A ring of 15 squares around 1/3 of a flux quantum

· A B C D ·
· E ○ ○ F ·
· G ○ H I J
K L M N O ·

A flux f = 1/3 threads the hole ○, and the lettered unit squares are field-free, with Neumann walls. Bound the lowest eigenvalue λ₁ of the continuum magnetic Laplacian.

Bounds, including those on the difference between two levels, are rounded outwards (lower ones down, upper ones up). Gaps and that difference come from the printed bounds.

For an upper bound, let ψ have constant modulus, and let its phase change only across the strips from the hole to the outside: B, C, E, F, G and M of length 1; HN of length 2; HIJ of length 3. They cross at right angles in H, and add like resistors, to Σ1/length = 41/6, so λ₁ ≤ (2π/3)²/(15×41/6) ≤ 0.0428.

From below, split ψ into its means on the squares and a remainder, which costs at least π². That gives 1/λ₁ ≤ 1/a + 1/π², where a is the lowest level of the squares' graph Laplacian, with the phase 2π/3 on LM. Less 0.0258, that matrix has these Gaussian pivots:

square | neighbours | diagonal | pivot
A | B E | 1.9742 | 1.974
B | A C | 1.9742 | 1.468
C | B D | 1.9742 | 1.293
D | C F | 1.9742 | 1.201
E | A G | 1.9742 | 1.141
F | D I | 1.9742 | 1.098
G | E L | 1.9742 | 1.063
H | I N | 1.9742 | 1.974
I | F H J O | 3.9742 | 2.527
J | I | 0.9742 | 0.579
K | L | 0.9742 | 0.974
L | G K M | 2.9742 | 0.989
M | L N | 1.9742 | 0.963
N | H M O | 2.9742 | 1.311
O | I N | 1.9742 | 0.00085

All 15 are positive, so a > 0.0258 and λ₁ ≥ 0.0257. On Crouzeix–Raviart triangles of diameter h:

h | edges | Liu's bound | linear Ritz | gap/Ritz | time
1 | 104 | 0.0284 | 0.0351 | 19% | 10 ms
1/2 | 388 | 0.0300 | 0.0327 | 8.3% | 20 ms
1/4 | 1496 | 0.0307 | 0.0319 | 3.8% | 40 ms
1/8 | 5872 | 0.03107 | 0.03149 | 1.3% | 0.2 s

Given Liu's bound on a higher level, Lehmann–Goerisch with quartic elements encloses two.

f | graph bound | given | λ₁ | λ₂ | strips' bound
1/10 | 0.00237 | λ₃ ≥ 0.332 | 0.002891 to 0.002892 | 0.2225 to 0.2226 | 2π²/5125 ≤ 0.00386
1/5 | 0.00948 | λ₃ ≥ 0.375 | 0.01149 to 0.01150 | 0.1824 to 0.1825 | 8π²/5125 ≤ 0.0155
3/10 | 0.0210 | λ₃ ≥ 0.417 | 0.02552 to 0.02553 | 0.1437 to 0.1438 | 18π²/5125 ≤ 0.0347
1/3 | 0.0257 | λ₃ ≥ 0.429 | 0.03127 to 0.03128 | 0.1318 to 0.1319 | 8π²/1845 ≤ 0.0428
2/5 | 0.0361 | λ₃ ≥ 0.448 | 0.04385 to 0.04386 | 0.1101 to 0.1102 | 32π²/5125 ≤ 0.0617
9/20 | 0.0437 | λ₃ ≥ 0.457 | 0.05295 to 0.05296 | 0.09719 to 0.09721 | 81π²/10250 ≤ 0.0780
1/2 | 0.0475 | λ₃ ≥ 0.46 | 0.05754 to 0.05755 | 0.09131 to 0.09133 | 2π²/205 ≤ 0.0963

At f = 1/2 they avoid crossing by 0.0337 to 0.0338, and the lower quartic state has these probabilities, in percent and uncertified:

   ·  0.1  0.3  2.3  4.9    ·
   ·  1.2    ○    ○  7.8    ·
   ·  4.1    ○ 11.1 10.9 11.5
 7.1  7.0  9.0 11.0 11.7    ·